The transverse-field Ising model on a 7-site fragment of the face-centred cubic lattice, at Γ = 4

With Pauli matrices on 7 sites, H = C − Γ Σ Xᵢ and C = Σ J ZᵢZⱼ over 12 bonds:
J = 1 on 1–3, 1–4, 2–5, 2–6, 3–4, 3–5, 3–7, 4–6, 4–7, 5–6, 5–7, 6–7
Bound the lowest energy E₀.

Bounds are rounded outwards (lower ones down, upper ones up), and the values g(b) are rounded down before they are summed. Errors come from the printed bounds.

C is least, −4, in 38 configurations, such as {4,5} down, which frustrates 1–3, 2–6, 3–7, 6–7. So −4 − 7×4 = −32 ≤ E₀ ≤ −28, the energy with every X = 1. Give each site half of its bonds' energy, of size at most ½Σ|J|. Xᵢ anticommutes with that, so E₀ ≥ −2×√(4² + 1²) − 5×√(4² + 2²) ≥ −30.607. That ignores frustration. Sharing out only 0.8C, and bounding the rest by C's minimum, E₀ ≥ −0.2×4 − 2×√(4² + 0.8²) − 5×√(4² + 1.6²) ≥ −30.500.

No off-diagonal element is positive, so E₀ ≥ min Hψ/ψ over configurations, for any ψ > 0 (Barta). Take ψ = r^(C/2) with r = 0.896. If flipping site i raises C by 2bᵢ, then Hψ/ψ = Σ g(bᵢ) with g(b) = −b/2 − 4×0.896ᵇ, which is at least −4.579 at b = 4, −4.212 at 2, −4 at 0, −3.983 at −2, −4.207 at −4. The worst configuration at each value of C:
C | configurations | down spins of the worst | Hψ/ψ
−4 | 38 | {4,5} | 2g(4) + 5g(0) ≥ −29.158
0 | 60 | {2,3} | g(4) + g(2) + 2g(0) + 3g(−2) ≥ −28.74
4 | 24 | {3} | g(4) + g(0) + 4g(−2) + g(−4) ≥ −28.718
8 | 4 | {1} | g(2) + 3g(−2) + 3g(−4) ≥ −28.782
12 | 2 | {} | 2g(−2) + 5g(−4) ≥ −29.001
So Barta's bound is E₀ ≥ −29.158.

The eigenvector certifies −28.64328 ≤ E₀ ≤ −28.64327. It has mean X ≈ 0.98, and weight ≈ 0.45 on the 38 minima of C. Optimized Barta and Rayleigh bounds, with sizes counted after symmetry, and errors from that upper end relative to the 0.64327 that it gains below −28:
  log ψ ∝ C (1 parameter): −29.137 (77%) and −28.6389 (0.68%)
  a weight per bond (4 parameters): −29.084 (69%) and −28.6394 (0.60%)
  + ZᵢZⱼ at distance 2 (7 parameters): −28.675 (4.9%) and −28.64325 (<0.01%)
  + all ZᵢZⱼ (8 parameters): −28.671 (4.3%) and −28.64325 (<0.01%)
  + any function of each bᵢ (12 parameters): −28.6461 (0.44%) and −28.64327 (<0.01%)
Minimizing ⟨H⟩ subject only to ⟨O†O⟩ ≥ 0 needs no enumeration. It gives −28.6532 (1.5%; 27 moments) with O spanned by 1 and single Paulis, −28.6532 (1.5%; 53 moments) with bond ZZ too and −28.64329 (<0.01%; 256 moments, 0.2 s) with all bond strings.

The two simple lower bounds at other fields, each retuned, with wC shared out among the sites and the rest bounded by C's minimum:
Γ | w | anticommutation ≥ | r | Barta ≥ | E₀ ≤
0.25 | 0.05 | −5.66 | 0.54 | −5.30 | −4.99
1 | 0.2 | −10.63 | 0.73 | −9.57 | −8.87
3 | 0.6 | −23.88 | 0.868 | −22.41 | −21.82
10 | 1 | −71.09 | 0.9534 | −70.53 | −70.28